A lower bound from overlapping impurity models for a ring of 11 sites with bonds to first and second neighbours in the Hubbard model

The 11 sites have one orbital each, and the 22 bonds are 1–2–…–11, 1–3, 1–10, 1–11, 2–4, 2–11, 3–5, 4–6, 5–7, 6–8, 7–9, 8–10 and 9–11. The Hamiltonian is H = −t Σ hᵢⱼ + U Σ nᵢ↑nᵢ↓, where hᵢⱼ = Σσ (c†ᵢσ cⱼσ + h.c.) hops along a bond. Here t = −1 and U = 6, so energies are in units of |t|.

We bound E₀, the lowest energy of this finite lattice model with 11 electrons, by writing H as small impurity models plus free electrons.

Bounds are rounded outwards (lower ones down, upper ones up). Gaps and their percentages come from the printed numbers.

The one-electron levels are −2.204 (twice), −1.594 (twice), −0.479 (twice), −0.236 (twice), 2.513 (twice) and 4, so 11 free electrons leave an open shell, with three in the two orbitals at −0.479. The best determinant found gives −5.056 and a Lanczos vector of spin 1/2 over 213,444 determinants gives E₀ ≤ −6.114. The difference, 1.058, serves as the correlation energy.

Let P be the spin-summed density matrix of free electrons at a temperature τ. For τ = 2, the best of seven tried for single sites, the chemical potential is −0.11 and the occupations, each rounded from its full value, are 1.48 (×2), 1.36 (×2), 1.09 (×2), 1.03 (×2), 0.42 (×2) and 0.23. In P, site i is tied to just one other orbital, its bath fᵢ ∝ Σ Pᵢⱼcⱼ over j ≠ i. Since 6n↑n↓ = 3(n − 1)² + 3(n − 1), we take from H, for each site, the two-orbital piece 3(nᵢ − 1)² − vΣσ(c†ᵢσfᵢσ + h.c.) + a(nᵢ − 1) + b(Σσ f†ᵢσfᵢσ − 1), with fᵢ normalized. What remains has no interaction, and the lowest energies of all the parts add up to a lower bound, although the fᵢ overlap. A piece's lowest energy is taken over all electron numbers. Below, fᵢ is row i of 100P, rounded and without its smallest entries, for the first of the equivalent sites; v, a and b are tuned; and the slack is the piece's mean in the symmetry-averaged trial state less its bound.

sites | fᵢ ∝ | v | a | b | energy ≥ | slack
1, 2, 3, 4, 5, 6, 7, 8, 9, 10, 11 | −21c₂ − 21c₃ − 21c₁₀ − 21c₁₁ + 2c₄ + 2c₉ | 0.72 | 0.38 | 0.42 | −0.5820 | 0.194

The 11 pieces add up to at least −6.402. H's one-body matrix less theirs has eigenvalues e = −1.4884 (twice), −1.0357 (twice), −0.6553 (twice), −0.6336, −0.5375 (twice) and −0.3662 (twice), and the remainder is Σ e(n − 1) over those orbitals. With 11 electrons Σ e(n − 1) is at least −3.263, so E₀ ≥ −3.263 − 6.402 = −9.665. The 11 pieces' slacks add up to 2.134, which is 60% of the 3.551 between this and the upper bound.

With P unrounded, τ sets how far the baths reach. A piece can also be a bond with its baths (orthogonalized to it and each other), any one-body terms and tuned shares of U. Each bound is found and verified in about 0.03 s for sites and 0.2 s for bonds, and gaps are shares of the correlation energy.

τ | neighbours' share of Σ Pᵢⱼ², i ≠ j | E₀ ≥ from 11 sites | gap | E₀ ≥ from 22 bonds | gap
0.1 | 85% | −12.830 | 635% | −8.544 | 230%
0.2 | 85% | −11.909 | 548% | −8.662 | 241%
0.3 | 86% | −11.459 | 505% | −8.683 | 243%
0.5 | 90% | −10.558 | 420% | −8.464 | 222%
0.7 | 94% | −9.773 | 346% | −8.383 | 214%
1 | 97% | −9.585 | 328% | −8.412 | 217%
2 | 99% | −9.515 | 321% | −8.468 | 222%

At τ = 0.7, the 44 connected triples with their baths (up to six orbitals, 11 s) give E₀ ≥ −7.594, a gap of 140%. Without baths, the bounds and gaps are −16.629 (994%) for sites, −15.088 (848%) for bonds, −11.835 (541%) for triples and −10.081 (375%) for connected sets of four. At best, −7.594 ≤ E₀ ≤ −6.114. At other U, the best of those temperatures give:

U | best determinant | E₀ ≤ | τ | E₀ ≥ from sites | gap | τ | E₀ ≥ from bonds | gap
0.5 | −15.2701 | −15.3194 | 0.1 | −15.8067 | 988% | 2 | −15.6357 | 642%
1 | −13.934 | −14.110 | 0.2 | −15.031 | 523% | 2 | −14.736 | 356%
2 | −11.379 | −11.937 | 2 | −13.633 | 304% | 2 | −13.177 | 222%
4 | −7.151 | −8.440 | 2 | −11.188 | 213% | 0.7 | −10.486 | 159%
8 | −3.879 | −4.856 | 2 | −8.292 | 352% | 0.7 | −6.947 | 214%